Making a bootstrap see the offset charge of a loop of three Josephson junctions

Superconducting islands 1 and 2 and the ground, 0, are joined by the junctions 1–0, 1–2 (flux phase π) and 2–0 (area 2). A junction of the default area, 1, has capacitance C and Josephson energy 0.25, in units of e²/2C. H = 4(n − g)ᵀc⁻¹(n − g) + V, where c is the capacitance matrix in units of C, nⱼ = −i ∂/∂φⱼ counts Cooper pairs, with no cut-off, the offset charges are g = (0.5, 0.75), and
  V = −0.25 cos φ₁ − 0.5 cos φ₂ + 0.25 cos(φ₁ − φ₂).
Bound the ground energy E₀.

Bounds, including those on the charging energy, ε and the shift, are rounded outwards (lower ones down, upper ones up). Gaps and percentages come from the printed numbers.

Here c = [2, −1; −1, 3], so the charging energy at g = 0 is 2.4n₁² + 1.6n₁n₂ + 1.6n₂². With the offsets it is 2.4n₁² + 1.6n₁n₂ + 1.6n₂² − 3.6n₁ − 3.2n₂ + 2.1. With uⱼ = exp(iφⱼ), n − g has the same commutators as n, so squares alone can't prove more than the ground energy at g = 0. But charges are integers, which makes each of these products P nonnegative:
  n₁(n₁ − 1), n₂(n₂ − 1), (n₁ + n₂ − 1)(n₁ + n₂ − 2), (n₁ − n₂)(n₁ − n₂ + 1)

Subtracting
  1.8n₁(n₁ − 1)
leaves the charging energy 0.6n₁² + 1.6n₁n₂ + 1.6n₂² − 1.8n₁ − 3.2n₂ + 2.1, which is at least 0.45 for all real n. Its offset can only raise the energy, so E₀ ≥ 0.45 + min ε, where ε is the local energy of any exp F under 0.6n₁² + 1.6n₁n₂ + 1.6n₂² + V. Take
  F = 0.21 cos φ₁ + 0.25 cos φ₂ − 0.21 cos(φ₁ − φ₂)
  ∂₁F = −0.21 sin φ₁ + 0.21 sin(φ₁ − φ₂)
  ∂₂F = −0.25 sin φ₂ − 0.21 sin(φ₁ − φ₂)
  ε = −0.07646 − 0.082 cos φ₁ − 0.10882 cos φ₂ + 0.01323 cos 2φ₁ + 0.042 cos(φ₁ + φ₂) + 0.082 cos(φ₁ − φ₂) + 0.05 cos 2φ₂ + 0.00882 cos(2φ₁ − φ₂) − 0.042 cos(φ₁ − 2φ₂) + 0.01323 cos(2φ₁ − 2φ₂)
A sum of squares proves ε ≥ −0.2, so E₀ ≥ 0.25. On the charge states (0, 0), (0, 1), (0, 2), (1, 0), (1, 1),
  H = [2.1, −0.25, 0, −0.125, 0; −0.25, 0.5, −0.25, 0.125, −0.125; 0, −0.25, 2.1, 0, 0.125; −0.125, 0.125, 0, 0.9, −0.25; 0, −0.125, 0.125, −0.25, 0.9],
and the vector (0.14, 1, 0.14, −0.14, 0.14) gives E₀ ≤ 0.3962.

Level L imposes ⟨O†O⟩ ≥ 0 on products of up to L of V's exponentials, or up to L − 1 and one charge, and ⟨O†PO⟩ ≥ 0 on products of up to L − 1. The duals are checked exactly. The gap is the distance to the best upper bound, relative to the shift E₀(g) − E₀(0) ≈ 0.481.

L | free moments | lower bound without P | with P | gap | seconds
1 | 20 | −0.149 | 0.290 | 0.21 | 0.02
2 | 98 | −0.0926 | 0.3864 | 0.0061 | 0.4
3 | 248 | −0.091519 | 0.389295 | 8.5×10⁻⁵ | 9

A trial state with all |nⱼ| ≤ 15 gives E₀ ≤ 0.389336. At g = 0, the last bound without P and a similar trial state put E₀(0) in [−0.091519, −0.091504], so the shift lies in [0.480799, 0.480855].

kept at level 2 (selected cases) | lower bound | part of the full gain
no P | −0.0926 | 0%
only ⟨P⟩ ≥ 0 | 0.3499 | 92.4%
only single islands' P | 0.3720 | 97.0%
only P = n₁(n₁ − 1) | 0.3585 | 94.2%
only P = n₂(n₂ − 1) | −0.0234 | 14.4%
only P = (n₁ + n₂ − 1)(n₁ + n₂ − 2) | −0.0234 | 14.4%
everything | 0.3864 | 100%

The last optimum without P has ⟨n⟩ = g, and its least ⟨P⟩ is ⟨n₁(n₁ − 1)⟩ = −0.24, which no integer charge allows.

As the first offset varies, with the products P shifted to follow it:

g₁ | E₀, from level 2 and a trial state
0 | [−0.0129, −0.0105]
0.2 | [0.0152, 0.0170]
0.4 | [0.2218, 0.2231]
0.6 | [0.4287, 0.4298]
0.8 | [0.1332, 0.1352]